Do the charges −1, −1.2 and 1.1 bind at masses 1, 0.8 and ∞?

In the 3D continuum (ħ = 1), three particles with masses 1, 0.8 and ∞ and charges −1, −1.2 and 1.1 have
H = p₁²/2 + 5p₂²/8 + 1.2/r₁₂ − 1.1/r₁₃ − 1.32/r₂₃.
E is the bottom of the spectrum, with particle 3 fixed.

Final and intermediate bounds are rounded outwards (lower ones down, upper ones up), with their coefficients rounded in the safe direction. Percentages come from the printed numbers.

1. The threshold. The atom 13 has reduced mass 1 and energy −0.605 and the atom 23 has reduced mass 0.8 and energy −0.69696, so binding means E < −0.69696. Far away, particle 1 feels 1/(10r), so any binding has to come from short distances.

2. One exponential. Any state's mean energy bounds E from above. Put r₁₂ = x + y, r₁₃ = x + z, r₂₃ = y + z, with volume r₁₂r₁₃r₂₃ dx dy dz. For the weight exp(−αx − βy − γz), let Π = αβγ. In units of 1/Π³, the overlap (the integral of 1) is 2(α + β + γ)(αβ + αγ + βγ) − 4Π, and the integral of 1/r₁₂ is 2α²β² + (α + β + γ)Π. By parts, ψ = e^(−F) has ⟨p²⟩ = ⟨∇²F⟩/2. Between two exponentials with exponents a, b and a′, b′ at a particle, its p² gives (a + b)(a′ + b′) − (ab′ + a′b)(1 − cos θ), with θ the angle there, and the integral of 1 − cos θ₁ is 4α²(β + γ). Take ψ = exp(−r₁₃/2 − 13r₂₃/2).
ψ² has (α, β, γ) = (1, 13, 14), Π = 182 and overlap 2·28·209 − 4·182 = 10976. 1/r₁₂ gives 2·13² + 5096 = 5434, 1/r₁₃ gives 2·14² + 5096 = 5488 and 1/r₂₃ gives 2·182² + 5096 = 71344.
Then p₁² gives (1/2)·5488 = 2744 and p₂² gives (13/2)·71344 = 463736. The kinetic energy is (1/2)·2744 + (5/8)·463736 = 291207 and the net attraction is −1.2·5434 + 1.1·5488 + 1.32·71344 = 93690.08.
Multiplying the exponents by λ gives ⟨H⟩ ≤ 26.532λ² − 8.5359λ. At λ ≈ 0.1609, E ≤ −8.5359²/(4·26.532) ≤ −0.6865. That is 1.5% above −0.69696.

3. Two exponentials. Take ψ = φ + χ/3, with φ = exp(2r₁₂ − 7r₁₃ − 5r₂₃) and χ = exp(−r₁₃ − 6r₂₃).
φ² has (α, β, γ) = (10, 6, 24), Π = 1440 and overlap 2·40·444 − 4·1440 = 29760. 1/r₁₂ gives 2·60² + 57600 = 64800, 1/r₁₃ gives 2·240² + 57600 = 172800 and 1/r₂₃ gives 2·144² + 57600 = 99072.
Then p₁² gives −2·64800 + 7·172800 = 1080000 and p₂² gives −2·64800 + 5·99072 = 365760. The kinetic energy is (1/2)·1080000 + (5/8)·365760 = 768600 and the net attraction is −1.2·64800 + 1.1·172800 + 1.32·99072 = 243095.04.
φχ has (α, β, γ) = (6, 9, 19), Π = 1026 and overlap 2·34·339 − 4·1026 = 18948. 1/r₁₂ gives 2·54² + 34884 = 40716, 1/r₁₃ gives 2·114² + 34884 = 60876 and 1/r₂₃ gives 2·171² + 34884 = 93366. The three 1 − cos θ give 4032, 8100 and 21660.
Then p₁² gives 5·18948 + 2·4032 = 102804 and p₂² gives 18·18948 + 12·8100 = 438264. The kinetic energy is (1/2)·102804 + (5/8)·438264 = 325317 and the net attraction is −1.2·40716 + 1.1·60876 + 1.32·93366 = 141347.52.
χ² has (α, β, γ) = (2, 12, 14), Π = 336 and overlap 2·28·220 − 4·336 = 10976. 1/r₁₂ gives 2·24² + 9408 = 10560, 1/r₁₃ gives 2·28² + 9408 = 10976 and 1/r₂₃ gives 2·168² + 9408 = 65856.
Then p₁² gives 10976 and p₂² gives 6·65856 = 395136. The kinetic energy is (1/2)·10976 + (5/8)·395136 = 252448 and the net attraction is −1.2·10560 + 1.1·10976 + 1.32·65856 = 86331.52.
Relative to φ², the other two have the weights (2/3)·(80/57)³ ≈ 1.843122 and (1/9)·(30/7)³ ≈ 8.746356. The sums are about 160683 for the norm, 3576200 for the kinetic energy and 1258700 for the attraction.
Multiplying the exponents by λ gives ⟨H⟩ ≤ 22.257λ² − 7.8334λ. At λ ≈ 0.1760, E ≤ −7.8334²/(4·22.257) ≤ −0.6892.

4. Bazley's lower bound. Without 1.2/r₁₂ the ground state is exp(−1.1r₁₃ − 1.056r₂₃), at −0.605 − 0.69696 = −1.30196, and the next level is 0.45375 higher. The bare ground state has ⟨r₁₂⟩ = 3/2.2 + 3/2.112 − (3·1.1² + 7·1.1·1.056 + 3·1.056²)/(2·2.156³) ≤ 2.031, so by Cauchy–Schwarz 1.2/r₁₂ is at least 1.2/2.031 times its projector. That lifts this one state and leaves the next level where it is.
E ≥ −1.30196 + min(1.2/2.031, 0.45375) ≥ −0.8483.

Result: −0.8483 ≤ E ≤ −0.69696, the threshold itself. The trial states reach only −0.6892, so they fail to prove binding. Their failure doesn't prove its absence.

Second case. Three particles with masses 1, 0.8 and ∞ and charges −1, −1 and 1.2 have
H = p₁²/2 + 5p₂²/8 + 1/r₁₂ − 1.2/r₁₃ − 1.2/r₂₃.

1. The threshold. The atom 13 has reduced mass 1 and energy −0.72 and the atom 23 has reduced mass 0.8 and energy −0.576, so binding means E < −0.72. Far away, particle 2 feels −1/(5r), which guarantees some binding but not how much.

2. One exponential. Take ψ = exp(r₁₂/2 − 7r₁₃/2 − 2r₂₃).
ψ² has (α, β, γ) = (6, 3, 11), Π = 198 and overlap 2·20·117 − 4·198 = 3888. 1/r₁₂ gives 2·18² + 3960 = 4608, 1/r₁₃ gives 2·66² + 3960 = 12672 and 1/r₂₃ gives 2·33² + 3960 = 6138.
Then p₁² gives −(1/2)·4608 + (7/2)·12672 = 42048 and p₂² gives −(1/2)·4608 + 2·6138 = 9972. The kinetic energy is (1/2)·42048 + (5/8)·9972 = 54513/2 and the net attraction is −4608 + 1.2·12672 + 1.2·6138 = 17964.
Multiplying the exponents by λ gives ⟨H⟩ ≤ 7.0105λ² − 4.6203λ. At λ ≈ 0.3295, E ≤ −4.6203²/(4·7.0105) ≤ −0.7612. That is 5.7% below −0.72.

3. Two exponentials. Take ψ = φ + χ/3, with φ = exp(r₁₂ − 4r₁₃ − 4r₂₃) and χ = exp(−5r₁₃ − r₂₃).
φ² has (α, β, γ) = (6, 6, 16), Π = 576 and overlap 2·28·228 − 4·576 = 10464. 1/r₁₂ gives 2·36² + 16128 = 18720, 1/r₁₃ gives 2·96² + 16128 = 34560 and 1/r₂₃ gives 2·96² + 16128 = 34560.
Then p₁² gives −18720 + 4·34560 = 119520 and p₂² gives −18720 + 4·34560 = 119520. The kinetic energy is (1/2)·119520 + (5/8)·119520 = 134460 and the net attraction is −18720 + 1.2·34560 + 1.2·34560 = 64224.
φχ has (α, β, γ) = (8, 4, 14), Π = 448 and overlap 2·26·200 − 4·448 = 8608. 1/r₁₂ gives 2·32² + 11648 = 13696, 1/r₁₃ gives 2·112² + 11648 = 36736 and 1/r₂₃ gives 2·56² + 11648 = 17920. The three 1 − cos θ give 4608, 1408 and 9408.
Then p₁² gives 15·8608 + 5·4608 = 152160 and p₂² gives 3·8608 + 1408 = 27232. The kinetic energy is (1/2)·152160 + (5/8)·27232 = 93100 and the net attraction is −13696 + 1.2·36736 + 1.2·17920 = 51891.2.
χ² has (α, β, γ) = (10, 2, 12), Π = 240 and overlap 2·24·164 − 4·240 = 6912. 1/r₁₂ gives 2·20² + 5760 = 6560, 1/r₁₃ gives 2·120² + 5760 = 34560 and 1/r₂₃ gives 2·24² + 5760 = 6912.
Then p₁² gives 5·34560 = 172800 and p₂² gives 6912. The kinetic energy is (1/2)·172800 + (5/8)·6912 = 90720 and the net attraction is −6560 + 1.2·34560 + 1.2·6912 = 43206.4.
Relative to φ², the other two have the weights (2/3)·(9/7)³ = 486/343 and (1/9)·(12/5)³ = 1.536. The sums are about 33277.6 for the norm, 405720 for the kinetic energy and 204114 for the attraction.
Multiplying the exponents by λ gives ⟨H⟩ ≤ 12.192λ² − 6.1336λ. At λ ≈ 0.2515, E ≤ −6.1336²/(4·12.192) ≤ −0.7714.

4. Bazley's lower bound. Without 1/r₁₂ the ground state is exp(−1.2r₁₃ − 0.96r₂₃), at −0.72 − 0.576 = −1.296, and the next level is 0.432 higher. The bare ground state has ⟨r₁₂⟩ = 3/2.4 + 3/1.92 − (3·1.2² + 7·1.2·0.96 + 3·0.96²)/(2·2.16³) ≤ 2.061, so by Cauchy–Schwarz 1/r₁₂ is at least 1/2.061 times its projector.
E ≥ −1.296 + min(1/2.061, 0.432) = −0.864.

Result: −0.864 ≤ E ≤ −0.7714. The system is bound by at least 0.7714 − 0.72 = 0.0514, or about 7.1% of the atom's binding energy. A large basis gives −0.7753 (uncertified), so the proof finds about 93% of the binding.
Step 3's state has ⟨1/r₁₂⟩ ≤ 0.365, ⟨1/r₁₃⟩ ≈ 1.06 and ⟨1/r₂₃⟩ ≈ 0.533. So it stays below −0.72 while the coefficient of 1/r₁₂ is under 1 + 0.0514/0.365 ≥ 1.14.